Temple and Schur bounds for Ni₃Cu₂ as an open chain of 5

Sites 1, 3, 5 are Ni²⁺ (s = 1); sites 2, 4 are Cu²⁺ (s = 1/2). H = Σ J Sᵢ·Sⱼ over 4 bonds (model values, cm⁻¹):
J = 40 on 1–2, 2–3, 3–4, 4–5
Bound E(S), the lowest energy of total spin S, and find the ground state's spin.

Bounds are rounded outwards (lower ones down, upper ones up), and the squared elements w and the terms of Schur's sum are rounded up. Errors and differences come from the printed numbers.

With S(…) summing spins, H is H₀ = 40 S(1,3)·S₂ + 40 S₄·S₅ plus V = 40 S₃·S₄. If S(1,3), S(1,2,3) and S(4,5) have spins a, b and c, H₀ has Kambe's levels ε = −20 a(a+1) + 20 b(b+1) + 20 c(c+1) − 70. Also 40 S₃·S₄ ≥ −40×(1/2)×(1 + 1) = −40.

By Weyl, a sector's nth level is at least its nth ε − 40; ρ is this bound for n = 2. Its first Kambe state has ⟨H⟩ = η ≥ E, where each bond of V adds J × projection factors × the dot product of the groups it joins. V's squared elements w to other states follow from 6j symbols, and only nonzero ones are listed. Temple gives E ≥ η − Σw/(ρ − η) if η < ρ. The Schur complement gives E ≥ L if L < ρ and Σ w/(ε − 40 − L) ≤ η − L.

S = 2, 8 multiplets: (a, b, c) = (2, 3/2, 1/2) at ε = −100, (2, 3/2, 3/2) at −40, (1, 1/2, 3/2) at −20, (1, 3/2, 1/2) at −20, …
  η = −100 + 40×(3/5)×(−1/3)×(3/4) = −106, and ρ = −80.
  To (2, 3/2, 3/2) at −40: w = 40²×9/25 = 576
  To (1, 1/2, 3/2) at −20: w = 40²×5/36 < 222.23
  To (1, 3/2, 1/2) at −20: w = 40²×1/720 < 2.2223
  To (2, 5/2, 1/2) at 0: w = 40²×1/150 < 10.667
  To (1, 3/2, 3/2) at 40: w = 40²×1/45 < 35.556
  To (2, 5/2, 3/2) at 60: w = 40²×7/300 < 37.334
  Temple: E ≥ −106 − 884.0093/26 ≥ −140.1.
  Schur: L = −123.5 works, as 576/43.5 + 222.23/63.5 + 2.2223/63.5 + 10.667/83.5 + 35.556/123.5 + 37.334/143.5 ≤ 13.242 + 3.5 + 0.035 + 0.128 + 0.288 + 0.261 = 17.454 ≤ 17.5.

S = 1, 9 multiplets: (a, b, c) = (2, 3/2, 1/2) at ε = −100, (1, 1/2, 1/2) at −80, (0, 1/2, 1/2) at −40, (2, 3/2, 3/2) at −40, …
  η = −100 + 40×(3/5)×(−1/3)×(−5/4) = −90, and ρ = −120.
  To (1, 1/2, 1/2) at −80: w = 40²×5/162 < 49.39
  To (2, 3/2, 3/2) at −40: w = 40²×1/5 = 320
  To (1, 1/2, 3/2) at −20: w = 40²×5/324 < 24.7
  To (1, 3/2, 1/2) at −20: w = 40²×5/1296 < 6.173
  To (1, 3/2, 3/2) at 40: w = 40²×1/81 < 19.76
  To (2, 5/2, 3/2) at 60: w = 40²×1/20 = 80
  Temple fails, as η ≥ ρ.
  Schur: L = −122.2 works, as 49.39/2.2 + 320/42.2 + 24.7/62.2 + 6.173/62.2 + 19.76/122.2 + 80/142.2 ≤ 22.45 + 7.59 + 0.4 + 0.1 + 0.17 + 0.57 = 31.28 ≤ 32.2.

S = 0, 4 multiplets: (a, b, c) = (1, 1/2, 1/2) at ε = −80, (0, 1/2, 1/2) at −40, (2, 3/2, 3/2) at −40, (1, 3/2, 3/2) at 40.
  η = −80 + 40×(2/3)×(−1/3)×(−3/4) = −220/3, between −73.34 and −73.33, and ρ = −80.
  To (0, 1/2, 1/2) at −40: w = 40²×1/18 < 88.89
  To (2, 3/2, 3/2) at −40: w = 40²×5/18 < 444.5
  To (1, 3/2, 3/2) at 40: w = 40²×1/18 < 88.89
  Temple fails, as η ≥ ρ.
  Schur: L = −100.4 works, as 88.89/20.4 + 444.5/20.4 + 88.89/100.4 ≤ 4.36 + 21.79 + 0.89 = 27.04 ≤ 27.06.

Diagonalization certifies −118.263 ≤ E(2) ≤ −118.262. Errors from that upper end, relative to η − E ≈ −106 + 118.262 = 12.262, with Schur and Ritz keeping the lowest Kambe states exactly:
  Weyl: ≥ −140 (177%)
  Temple: ≥ −140.1 (178%)
  1 state: ≥ −123.5 (43%), ≤ −106 (100%)
  2 states: ≥ −121.1 (23%), ≤ −114.4 (31%)
  4 states: ≥ −118.310 (0.39%), ≤ −117.95 (2.5%)
  5 states: ≥ −118.322 (0.49%), ≤ −117.98 (2.3%)
  7 states: ≥ −118.280 (0.15%), ≤ −118.16 (0.83%)
Schur's bound holds at every size, but need not rise with it.
Second-order perturbation theory, −106 − 576/60 − 222.23/80 − 2.2223/80 − 10.667/100 − 35.556/140 − 37.334/160 ≈ −119.00, is too low by 6.0% of η − E.

For other spins Weyl gives E(3) ≥ −80 from (2, 3/2, 3/2), E(4) ≥ 20 from (2, 5/2, 3/2). That leaves S = 1 and 2 open. With every sector diagonalized, E(2) ≤ −118.262 and any other spin has E ≥ −107.55, so 2 is lowest, by at least 10.712 cm⁻¹.